Electrons at fillings 1/7, 1/3 and 4/9 of the n = 1 Landau level, with Yukawa repulsion

Spin-polarized electrons on the infinite plane are confined to the n = 1 Landau level, with ν particles per flux quantum. Lengths are in magnetic lengths ℓ, and energies in e²/ℓ. The pair potential is v(r) = exp(−0.2r)/r, with transform v̂(k) = 2π/√(k² + 0.04). The level's form factor is F = 1 − (1/2)x, with x = k². We bound ε, the least interaction energy per particle less the uniform mean field, in this projected model.

Bounds are rounded outwards: lower ones and their terms down, and upper ones (the trial states' energies) up. Gaps and percentages come from the printed numbers.

The guiding centres Rⱼ have a structure factor s = ⟨|Σⱼ exp(ik·Rⱼ)|²⟩/N ≥ 0, averaged over angles and without the mean density's peak. Write x = k² and [f] = ∫s f exp(−x/2) dx. A particle has on average aₘ = 2ν − 2(−1)ᵐ + [Lₘ] ≥ 0 partners of relative angular momentum m, with Laguerre's Lₘ(x). The statistics make aₘ = 0 for even m. With U = (1 − (1/2)x)² v̂/(4π), ε = ε₀ + [U]/2, where ε₀ = −½∫U exp(−x/2) dx = −0.38846, rounded down. Since s ≥ 0, any W ≤ U has [W] ≤ [U]. A certificate is a W whose moment the constraints bound from below. Interval arithmetic proves each inequality for all x > 0.

Those are the pair constraints. For three-fermion operators O, ⟨O†O + OO†⟩ ≥ 0 gives matrix conditions on the same unknowns. T2 is for a pair with odd m and a hole with angular momentum j about it, up to some m + j. Its diagonal is aₘ/4 + [ψ] ≥ 1, where ψ = 2(i!/(i + l)!) xˡ Lᵢ⁽ˡ⁾(x)² exp(−x/2), i = min(m, j) and l = |m − j|. T1 is for three particles, up to some total angular momentum, and starts with 3a₁ + a₃ ≥ 16 − 16/(3ν).

ν = 1/7.
W = 0.2385L₀ + 0.0904L₁ + 0.1539L₂ + 0.0463L₃ + 0.0164L₄ + 0.0054L₅ = 0.5509 − 0.6297x + 0.4452x²/2 − 0.1659x³/6 + 0.0434x⁴/24 − 0.0054x⁵/120 ≤ U

x | 0.5 | 1.3 | 2 | 5.1 | 7 | 13.1
U | 0.3827 | 0.0529 | 0 | 0.5298 | 1.178 | 4.249
W | 0.2884 | 0.0527 | −0.0118 | 0.5296 | 1.152 | 4.237

So [W] = 0.5334 − 1.1018ν + 0.0904a₁ + 0.0463a₃ + 0.0054a₅, and ε ≥ −0.38846 + 0.18800 = −0.20046.

ν = 1/3. Use T2 for m = 1 and j = 2, with ψ = x(2 − x)² exp(−x/2). The optimum with pair constraints alone violates it, with a₁/4 + [ψ] = 0.769.
W = 0.096L₀ + 0.007575L₁ + 0.0862L₂ + 0.0068L₃ + 0.0303ψ = 0.196575 − 0.200375x + 0.1066x²/2 − 0.0068x³/6 + 0.0303ψ ≤ U

x | 0.5 | 1 | 2 | 4 | 6.6 | 12.1
U | 0.3827 | 0.1226 | 0 | 0.2488 | 1.026 | 3.660
W | 0.1361 | 0.0667 | −0.00004 | 0.2410 | 1.026 | 3.656

So [W] = 0.36595 − 0.39315ν + 0.0068a₃ + 0.0303(a₁/4 + [ψ] − 1), and ε ≥ −0.38846 + 0.11745 = −0.27101.

ν = 4/9. Use T2 for m = 1 and j = 2, with ψ = x(2 − x)² exp(−x/2). The optimum with pair constraints alone violates it, with a₁/4 + [ψ] = 0.690.
W = 0.1079L₀ + 0.018875L₁ + 0.0886L₂ + 0.007L₃ + 0.0359ψ = 0.222375 − 0.217075x + 0.1096x²/2 − 0.007x³/6 + 0.0359ψ ≤ U

x | 0.5 | 1 | 1.7 | 4 | 6.8 | 12.2
U | 0.3827 | 0.1226 | 0.0085 | 0.2488 | 1.101 | 3.717
W | 0.1588 | 0.0807 | 0.0083 | 0.2339 | 1.101 | 3.714

So [W] ≥ 0.19268 + 0.0037a₃ + 0.0359(a₁/4 + [ψ] − 1) + 0.0033(3a₁ + a₃ − 4), and ε ≥ −0.38846 + 0.09634 = −0.29212.

Upper bounds come from Hartree–Fock states. Uniform occupation gives νε₀, and each density wave adds its direct energy less its exchange. Laughlin's 1/p state has aₘ = 0 for m < p, so its energy is at most the largest that the constraints then allow.

State | ν = 1/7 | ν = 1/3 | ν = 4/9
uniform occupation | −0.0554 | −0.1294 | −0.1726
stripes | −0.1522 (period 5.8) | −0.2277 (period 5) | −0.2577 (period 5)
triangular Wigner crystal | −0.1827 | −0.2373 | −0.2547
triangular crystal of 2-particle bubbles | −0.1075 | −0.2337 | −0.2630
Laughlin fluid | −0.0346 (1/7) | −0.0973 (1/3) | –
triangular crystal of 3-particle bubbles | – | −0.2034 | −0.2524
domains of Laughlin's 1/3 and 2/3 | – | – | −0.0312

Optimized lower bounds follow, first from the pair constraints up to a given m, and last with one group of them left out.

Constraints | ν = 1/7 | ν = 1/3 | ν = 4/9 | Time
s ≥ 0 alone | −0.3885 | −0.3885 | −0.3885 | –
m ≤ 1 | −0.3885 | −0.3885 | −0.3885 | 0.02 s
m ≤ 3 | −0.2217 | −0.2749 | −0.2978 | 0.03 s
m ≤ 5 | −0.2003 | −0.2743 | −0.2978 | 0.05 s
m ≤ 7 | −0.1939 | −0.2737 | −0.2977 | 0.05 s
m ≤ 11 | −0.1916 | −0.2735 | −0.2973 | 0.07 s
m ≤ 15 | −0.1915 | −0.2733 | −0.2972 | 0.09 s
m ≤ 19 | −0.1915 | −0.2733 | −0.2972 | 0.09 s
pairs and T1 to 15 | −0.1915 | −0.2733 | −0.2899 | 0.2 s
pairs and T2 to 4 | −0.1915 | −0.2708 | −0.2919 | 0.1 s
pairs and T2 to 10 | −0.1914 | −0.2644 | −0.2854 | 0.3 s
pairs and T1 to 15 and T2 to 16 | −0.1913 | −0.2614 | −0.2827 | 1.1 s
m ≤ 19 without the statistics' zeros | −0.1915 | −0.2736 | −0.2976 | –
m ≤ 19 without aₘ ≥ 0 | −0.2522 | −0.2825 | −0.3002 | –

With gaps relative to the best trial state's gain over uniform occupation:
At ν = 1/7, −0.1913 ≤ ε ≤ −0.1827 (6.8%); T1 and T2 close 2.3% of the gap that pairs leave.
At ν = 1/3, −0.2614 ≤ ε ≤ −0.2373 (22%); T1 and T2 close 33% of the gap that pairs leave.
At ν = 4/9, −0.2827 ≤ ε ≤ −0.2630 (22%); T1 and T2 close 42% of the gap that pairs leave.

The first amplitudes at the relaxations' optima are uncertified, and 0 means under 0.0005.

m | 1 | 3 | 5 | 7
pseudopotential Vₘ | 0.265 | 0.177 | 0.104 | 0.0730
ν = 1/7: aₘ with pair constraints | 0 | 0 | 0 | 0
with T1 and T2 | 0 | 0 | 0 | 0
in the best trial state | 0 | 0.01 | 0.10 | 0.39
ν = 1/3: aₘ with pair constraints | 0.13 | 0 | 5.05 | 1.29
with T1 and T2 | 0.61 | 0 | 2.85 | 1.54
in the best trial state | 0.28 | 1.40 | 2.08 | 1.52
ν = 4/9: aₘ with pair constraints | 1.01 | 0 | 5.18 | 1.70
with T1 and T2 | 1.23 | 0.54 | 3.07 | 1.95
in the best trial state | 1.26 | 1.22 | 1.97 | 2.29